Eight particles with a nuclear force without exchange: the lowest level of each permutation symmetry

Eight particles of equal mass move in the three-dimensional continuum at zero total momentum, with H = Σpᵢ²/2m + Σv(rᵢⱼ) over 28 pairs and v(r) = −32 exp(−(r/2)²). Units are MeV and fm, with ħ²/m = 41.47. Functions of their positions are sorted by Young diagrams, from the symmetric [8] to the antisymmetric [1,1,1,1,1,1,1,1]. Bound the bottom E of the spectrum for each diagram with at most four columns (as spin and isospin require of nucleons) and at most four rows. Which orderings follow?

Bounds are rounded outwards (lower ones down, upper ones up). Gaps come from the printed numbers.

Pairs. At zero total momentum H is the sum over pairs of ap² + v with a = 82.94/8 (Hall–Post), so an even pair is above that operator's lowest even level, and an odd pair above its lowest odd one (0 if there is none). These are at least −9.893 and −0.109. On average, even pairs outnumber odd ones by the diagram's content, Σ(column − row).
Stars. H is also half the sum, over each choice of a central particle, of the others moving independently around it in ap² + v with a = 41.47/7 (Lévy-Leblond). They must fill its levels as if each column of the diagram were one kind of fermion. Let Fₙ be the sum of the lowest n states; labels such as 1p count the levels within a partial wave. A column of length n then contributes [(8 − n)Fₙ + nFₙ₋₁]/2. The lowest states are at or above −14.270 (1s) and −4.826 (1p ×3).
diagram | content | even, odd pairs | pairs: E ≥
[4,4] | 8 | 18, 10 | −179.2
[4,3,1] | 4 | 16, 12 | −159.6
[4,2,2] | 2 | 15, 13 | −149.9
[4,2,1,1] | 0 | 14, 14 | −140.1
[3,3,2] | 0 | 14, 14 | −140.1
[3,3,1,1] | −2 | 13, 15 | −130.3
[3,2,2,1] | −4 | 12, 16 | −120.5
[2,2,2,2] | −8 | 10, 18 | −100.9
Stars beat pairs for none of these; for [2,2,2,2] they give 4 F₄ + 4 F₃ ≥ −210.7.

Upper bounds come from one determinant for each column, a product that has exactly that symmetry because the columns fill nested sets of oscillator orbitals, the lowest being exp(−r²/2s), filled in the order x, y, z, xx, xy, xz, yy, …. With Q quanta, their internal kinetic energy is 41.47(Q + 10.5)/2s, and their potential energy is a sum of Talmi integrals Iₖ, the means of v in the densities r²ᵏ exp(−r²/2s). As v is concave in r², any tangent α + λr² lies above it, and that solvable problem bounds E from the same side (envelope theory). The gap to the best lower bound is relative to the size of the lower bound.
diagram | Q | ⟨V⟩ | s | E ≤ | envelope: E ≤ | gap
[4,4] | 4 | (33/2)I₀ + 7I₁ + (9/2)I₂ | 1.21 | −107.3 | −18.7 | 40%
[4,3,1] | 4 | (59/4)I₀ + (21/2)I₁ + (11/4)I₂ | 1.2 | −103.4 | −18.7 | 35%
[4,2,2] | 4 | 14I₀ + 12I₁ + 2I₂ | 1.19 | −101.7 | −18.7 | 32%
[4,2,1,1] | 4 | (53/4)I₀ + (27/2)I₁ + (5/4)I₂ | 1.19 | −100.0 | −18.7 | 29%
[3,3,2] | 5 | 12I₀ + 12I₁ + 4I₂ | 1.31 | −65.9 | – | 53%
[3,3,1,1] | 5 | (45/4)I₀ + (27/2)I₁ + (13/4)I₂ | 1.3 | −64.1 | – | 51%
[3,2,2,1] | 5 | (21/2)I₀ + 15I₁ + (5/2)I₂ | 1.29 | −62.4 | – | 48%
[2,2,2,2] | 6 | (31/4)I₀ + (33/2)I₁ + (15/4)I₂ | 1.44 | −26.4 | – | 74%

What follows. The bounds order 3 of the 28 pairs of diagrams: [4,4], [4,3,1] and [4,2,2] are below [2,2,2,2].